Using the spin of an open shell in a 2-RDM bound: 6 electrons in 6 orbitals of AlSe⁺ at 3.60 Å

AlSe⁺, with its nuclei 3.60 Å apart along z. We keep 6 electrons in 6 localized ROHF/def2-SVP orbitals of the triplet, and freeze the other 40. Filled in the mean field: 1 = s(Al), 2 = px(Se). Half filled: 3 = pz(Se), 4 = py(Se). Empty: 5 = px(Al), 6 = pz(Al).

H = Σ h_pq E_pq + ½ Σ (pq|rs)(E_pq E_rs − δ_qr E_ps), where E_pq = a_p†a_q + b_p†b_q, and a and b annihilate up and down electrons. Our bounds are for this finite model, defined by these rounded integrals, with h_pq = h_qp, (pq|rs) = (qp|rs) = (rs|pq) and all others zero. All energies are in millihartree.
h11 = −1612, h22 = −1955, h33 = −1979, h44 = −1965, h55 = −1323, h66 = −1385, h13 = 66, h16 = −113, h25 = 36, h36 = −74
(11|11) = 369, (11|22) = 145, (11|33) = 160, (11|44) = 145, (11|55) = 321, (11|66) = 320, (22|22) = 425, (22|33) = 372, (22|44) = 380, (22|55) = 140, (22|66) = 161, (33|33) = 416, (33|44) = 376, (33|55) = 150, (33|66) = 178, (44|44) = 434, (44|55) = 138, (44|66) = 161, (55|55) = 311, (55|66) = 275, (66|66) = 307
(13|13) = 6, (15|15) = 67, (16|16) = 67, (23|23) = 24, (24|24) = 25, (25|25) = 2, (26|26) = 2, (34|34) = 24, (35|35) = 1, (36|36) = 16, (46|46) = 2, (56|56) = 17
(11|13) = 16, (11|16) = 5, (11|25) = 10, (11|36) = −30, (22|13) = −20, (22|16) = 25, (22|25) = −21, (22|36) = 43, (33|13) = −23, (33|16) = 29, (33|25) = −16, (33|36) = 48, (44|13) = −20, (44|16) = 25, (44|25) = −17, (44|36) = 44, (55|13) = 14, (55|16) = 4, (55|25) = 10, (55|36) = −24, (66|13) = 9, (66|16) = 3, (66|25) = 7, (66|36) = −25
(12|15) = 4, (12|23) = −2, (12|56) = 1, (13|16) = −13, (13|25) = 2, (13|36) = −5, (14|34) = −2, (15|23) = −2, (15|26) = 2, (15|35) = 6, (15|56) = 2, (16|36) = 4, (23|26) = 4, (23|35) = −1, (23|56) = −2, (24|45) = −2, (25|36) = −5, (26|56) = 1, (34|46) = 4, (35|56) = −3

How cheaply can we narrow the window on the energy E of the lowest triplet, and how much comes from its spin alone? The variational 2-RDM (two-electron reduced density matrix) lower bound, or bootstrap, is a semidefinite program. Its unknowns are the one- and two-body moments (expectation values), and it minimizes ⟨H⟩ under conditions that the true state meets. The moments that it finds, the minimizer, need not be those of any state. They can be taken real, and averaged over spin rotations and the changes of orbitals' signs that leave H unchanged. For an open shell, averaging over rotations makes the program smaller but the bound weaker. We start with the sum rules ⟨N⟩ = 6, ⟨E_pq N⟩ = 6⟨E_pq⟩ and ⟨S²⟩ = 2, and with ⟨O†O⟩ ≥ 0 for every O that removes two electrons (the P condition), adds two (Q) or moves one (G). Our plan from the start is to take the state with Sz = S in place of the average over rotations. In the first step we compare that with some cheap conditions, and then we set a target for the gap. At each later step we try further conditions, going on to larger ones, up to a limit, if none gains much. We shortlist them by their results, and from that list keep the cheapest that meets the target, or else the cheapest that gains at least nine tenths as much as the best.

For orbital 1, say, α1 = a1†a1, β1 = b1†b1, α1′ = 1 − α1, n1 = E11, m1 = 2 − n1, q1 = n1 − 1, S1 is its spin, and z1, s1 and d1 project on zero, single and double occupation. A configuration lists the number of electrons in each orbital. The upper bound comes from a truncated configuration-interaction (CI) trial state, here CISD (up to two electrons moved from 212100), at −7325.967. Its main configurations, with their weights rounded down, are 212100 95.7%, 012120 1.7%, 012102 1.4%, 211101 0.64%, 111120 0.08%, 210102 0.08%. We build several such states with the help of full CI, which is affordable here, and pick one with a small error. Full CI also guides the search, by showing how much is left to gain. Numbers are computed in floating point unless they are called proved. Proved bounds are rounded outwards. Unproved energies and gains can be off by 1 in their last digit, as we round them so that they add up. Working uses the printed numbers, an expectation value given without working uses the unrounded moments, and a 0 may be a small number rounded.

Step 1. P, Q and G give −7331.298, which leaves a gap of 5.331. We show a few of the moments, rounded, in units of 10⁻⁴. We mostly pick ones that differ a lot from the trial state's, or that a test below depends on.
moment | meaning | trial state | minimizer
d6 | pz(Al) doubly occupied | 157 | 274
m3 | holes in pz(Se) | 98 | 869
q2 | excess electrons in px(Se) | −3 | 365
q2m3 | excess electrons in px(Se) times holes in pz(Se) | 0 | 438
S1·S4 | spin correlation of s(Al) and py(Se) | 0 | 113
S3·S6 | spin correlation of pz(Se) and pz(Al) | −30 | −180
E63 | an electron from pz(Se) to pz(Al) | −906 | −1471
Against the trial state, the minimizer changes the terms of H that move no electrons by +8.06. Among the others, it saves most on moving an electron from pz(Se) to pz(Al) (−5.62), then a pair from s(Al) to pz(Al) (−2.59), then a pair from pz(Se) to pz(Al) (−1.86).

In this step we search separately for inequalities that involve the total spin, and reserve up to two numbered tests for them, even if other kinds of test promise more. To find the other numbered tests, we scan thousands of simple inequalities at the minimizer, and pick a few that it breaks, favouring short ones with a large estimated gain.

(1) While pz(Al) holds one electron, the other orbitals have spin ½ or 3/2, to make 1 in all. Then S6·S = ½(S² + S6² − (S − S6)²) is 1 or −½. So S6·S ≥ −½ s6.
⟨S6·S⟩ = ⟨¾ s6 + S1·S6 + S2·S6 + S3·S6 + S4·S6 + S5·S6⟩ = ¾(185) + 6 + (−149) + (−180) + (−158) + 11 ≈ −331
⟨½ s6 + S6·S⟩ = ½(185) + (−331) = −238.5, which is impossible. The trial state gives 1.3.

(2) Let T = S1 + S5, the spin of s(Al) and px(Al), and R = S − T. They must couple to spin 1, so T·S = ½(S² + T² − R²) is 0 if T² = 0, and otherwise has these ranges: T² = ¾, −½ to 1; T² = 2, −1 to 2. So 4 T² − 3 T·S ≥ 0.
⟨T²⟩ = ⟨¾ s1 + ¾ s5 + 2 S1·S5⟩ = ¾(29) + ¾(38) + 2(8) ≈ 66
⟨T·R⟩ = ⟨S1·S2 + S1·S3 + S1·S4 + S1·S6 + S2·S5 + S3·S5 + S4·S5 + S5·S6⟩ = 92 + (−32) + 113 + 6 + (−26) + 5 + 39 + 11 = 208
With T·S = T² + T·R, ⟨4 T² − 3 T·S⟩ = ⟨T² − 3 T·R⟩ = 66 − 3(208) = −558, which is impossible. The trial state gives 58.

(3) X = m3 − q2 − q4, or 4 less the electrons in px(Se), pz(Se) and py(Se), takes integer values, so X² ≥ X.
⟨X⟩ = ⟨m3 − q2 − q4⟩ = 869 − 365 − 93 = 411
⟨X²⟩ = ⟨2 + m3 − s2 + 2 z3 − s4 − 2 q2m3 + 2 q2q4 − 2 m3q4⟩ = 20000 + 869 − 9634 + 2(102) − 9906 − 2(438) + 2(17) − 2(219) = 253
⟨½X(X − 1)⟩ = ½(253) − ½(411) = −79, which is impossible. The trial state gives 10.3.

Erdahl's T1 condition is ⟨O†O + OO†⟩ ≥ 0 for any sum O of products of three annihilators. The three-body terms cancel. T2 is like T1, but for products of a creator followed by two annihilators. Braces limit O to some orbitals. Three sets in braces give the orbitals for each of O's three factors. Doublet or quartet limits O to that spin. We can ask that a few orbitals have a positive reduced density matrix, with only the electron numbers and spins that the other orbitals can complete. Its higher moments are new unknowns, shared with any other condition on those orbitals.
A condition's cost is its number of Lagrange multipliers: one for an equation or inequality, and r(r + 1)/2 for each spin block with r rows, which makes 2034 for P, Q and G. Its least eigenvalue is that of its matrix at the current minimizer, in the moments' units, with a row for each distinct product of operators. Its gain is the rise in the bound when we add it and solve again. A density matrix has a row for each allowed state. Higher moments are chosen to make the least eigenvalue as large as possible, even where kept conditions share them.
Instead of averaging over rotations, we can take the member |ψ⟩ of the multiplet with Sz = S. Its up and down moments are then separate unknowns, the sum rules say that N↑ − 4, N↓ − 2 and S₊ = Σ a_p†b_p annihilate it, and each block has one change in Sz instead of one spin.
To search for good orbitals for a type of condition, we estimate the gains of many choices, solve with up to three of the most promising, and list the best. Other candidates may just take the orbitals of a numbered test. In all we solve with 16 conditions, and list 11.
condition | cost | least eigenvalue | gain
(2) alone | 1 | – | 0.081
(1) alone | 1 | – | 0.205
(3) alone | 1 | – | 0.368
(1) for every choice of orbitals | 6 | – | 0.215
(2) for every choice of orbitals | 15 | – | 0.094
(3) for every choice of orbitals | 20 | – | 0.368
doublet T1 on {1,3,5,6} | 210 | −151 | 2.364
T1 on {1,3,5,6} | 220 | −151 | 2.376
T2 on {2,5,6}†{2,3}{5,6} | 378 | −80 | 0.378
density matrix of {2,3,4,6} | 813 | −2.6 | 2.606
P, Q and G for Sz = S | 5772 | – | 2.910
Taking Sz = S gains most in this table, but we put a low cap on the others' cost. Adding all of T1 instead would gain 3.374 at a cost of 2695. As planned, we take Sz = S from now on, and the gap falls to 2.421. We set a target of 0.4.

Step 2.
moment | meaning | trial state | minimizer
m3 | holes in pz(Se) | 98 | 630
z1 | s(Al) empty | 323 | 367
m1n5 | holes in s(Al) times electrons in px(Al) | 740 | 990
α2 − β2 | spin density of px(Se) | 9983 | 9695
α3 − β3 | spin density of pz(Se) | 54 | 407

The negative eigenvalues of the whole T1 matrix, over spin orbitals, add up to −1157 in those units, with most weight on products of the orbitals 156 (22%), 136 (8%), 116 (7%) and 115 (6%). Those of T2 add up to −5220, led by 5†36 (6%), 6†15 (4%), 1†16 (4%) and 1†36 (4%).

T2′ extends T2 by letting each of its two squares add its own single annihilators, on any of the same orbitals, to O.
(4) This tests the amplitude for moving an electron from pz(Se) to pz(Al) with the T2′ operators u = a1†b1a6, v = α1′b3 and w = β1′b3, writing (u,v) for ⟨u†v + vu†⟩.
(u,u) = ⟨α1′β1α6 + α1β1′α6′⟩ = ⟨β1′ − α1′β1′ + α1′α6 − β1′α6⟩ = 396 − 367 + 198 − 223 = 4
(v,v) = ⟨α1′β3 + α1′β3′⟩ = ⟨α1′⟩ = 377
(w,w) = ⟨β1′β3 + β1′β3′⟩ = ⟨β1′⟩ = 396
(u,v) = ⟨a6†b1†b3a1⟩ = 42
(u,w) = ⟨−a6†b1†b3a1⟩ = −42
(v,w) = ⟨α1′β1′⟩ = 367
For O = 2u − v + w, (O,O) = 4(4) + 377 + 396 − 4(42) + 4(−42) − 2(367) = −281, which is impossible. The trial state gives 100. Mixing in 281/381 ≈ 74% of the trial state would repair it, so alone it can close at most that much of the gap.

(5) X = β5 + β6 − α1′ takes integer values, so X(X − 1) ≥ 0.
⟨½X(X − 1)⟩ = ⟨α1′ − α1′β5 − α1′β6 + β5β6⟩ = 377 − 237 − 186 + 22 = −24, which is impossible. The trial state gives 2.8.

Spin-resolved P, Q and G count only the part of O|ψ⟩ whose spin equals its Sz = M ≥ 0. With O′ = [S₊, O] and O″ = [S₊, O′], its squared norm is ⟨O†O⟩ − ⟨O′†O′⟩/(2M + 2) + ⟨O″†O″⟩/(2(2M + 2)(2M + 3)).
We solve with 14 conditions, and list 10.
condition | cost | least eigenvalue | gain
(5) alone | 1 | – | 0.129
(4) alone | 1 | – | 0.077
density matrix of {1,5,6} | 205 | – | 1.362
T2′ on {1}†{1,3}{3,6} | 284 | −58 | 0.123
T1 on {1,6}{1,3,5}{3,5,6} | 526 | −86 | 1.514
T1 on {1,3,5,6} | 620 | −86 | 1.532
density matrices of {1,3,5}, {1,3,6}, {1,5,6} and {3,5,6} | 820 | – | 1.897
spin-resolved P | 906 | −14 | 0.041
spin-resolved Q | 906 | −2.0 | 0.015
spin-resolved G | 3960 | −56 | 0.349
We keep the density matrices of {1,3,5}, {1,3,6}, {1,5,6} and {3,5,6}, and the gap falls to 0.524.

Step 3. The unit is now 10⁻⁵.
moment | meaning | trial state | minimizer
m3 | holes in pz(Se) | 984 | 1712
q4 | excess electrons in py(Se) | 0 | 51
α2 − β2 | spin density of px(Se) | 99831 | 99348
α3 − β3 | spin density of pz(Se) | 537 | 1044
E63 | an electron from pz(Se) to pz(Al) | −9062 | −10243

The negative eigenvalues of T1 add up to −1382, led by 156 (14%), 115 (10%), 116 (9%) and 225 (8%). Those of T2 add up to −4523, led by 5†36 (5%), 6†36 (5%), 5†25 (4%) and 5†35 (4%).

(6) X = α1′ + α4 + β4 − 1 takes integer values, so X(X − 1) ≥ 0.
⟨½X(X − 1)⟩ = ⟨1 − α1′ − α4 − β4 + α1′α4 + α1′β4 + α4β4⟩ = 100000 − 3451 − 99925 − 126 + 3425 + 2 + 51 = −24, which is impossible. The trial state gives 0.

We solve with 13 conditions, and list 10.
condition | cost | least eigenvalue | gain
(6) alone | 1 | – | 0.002
(6) for every choice of orbitals | 30 | – | 0.002
T2 on {1,6}†{4}{2,5} | 176 | −38 | 0.007
density matrix of {2,5,6} | 205 | – | 0.031
T1 on {1,2,5,6} | 620 | −67 | 0.137
spin-resolved Q | 906 | −3.7 | 0.002
spin-resolved P | 906 | −27 | 0.004
T1 on {1,5}{1,5,6}{2,3,5,6} | 1048 | −69 | 0.167
T2′ on {1,6}†{2,4}{2,4,5} | 1098 | −38 | 0.012
spin-resolved G | 3960 | −70 | 0.082
We keep T1 on {1,2,5,6}, and the gap falls to 0.387.

That meets the target. All three spin-resolved conditions, in place of our additions, would leave 2.050. Leaving out each addition in turn would lose 0.650 and 0.137. For comparison, P, Q and G for Sz = S would leave 0.307 with all of T1 at a cost of 8610, or 0.166 with all of T2′ at a cost of 109632.

For the conditions that we kept, the Lagrange multipliers write H as a constant plus terms with nonnegative expectation values (a sum-of-squares certificate, too long to print). Rounding them and the trial state, checking in exact arithmetic and rounding the result outwards proves −7326.355 ≤ E ≤ −7325.966.
Evaluating the certificate in the trial state shows where the remaining gap is, rounded so as to add up: 0.053 in P, 0.015 in Q, 0.151 in G, 0.124 in the density matrices of {1,3,5}, {1,3,6}, {1,5,6} and {3,5,6} and 0.044 in T1 on {1,2,5,6}. Full CI gives −7326.130, so 0.163 of the gap is the trial state's own error.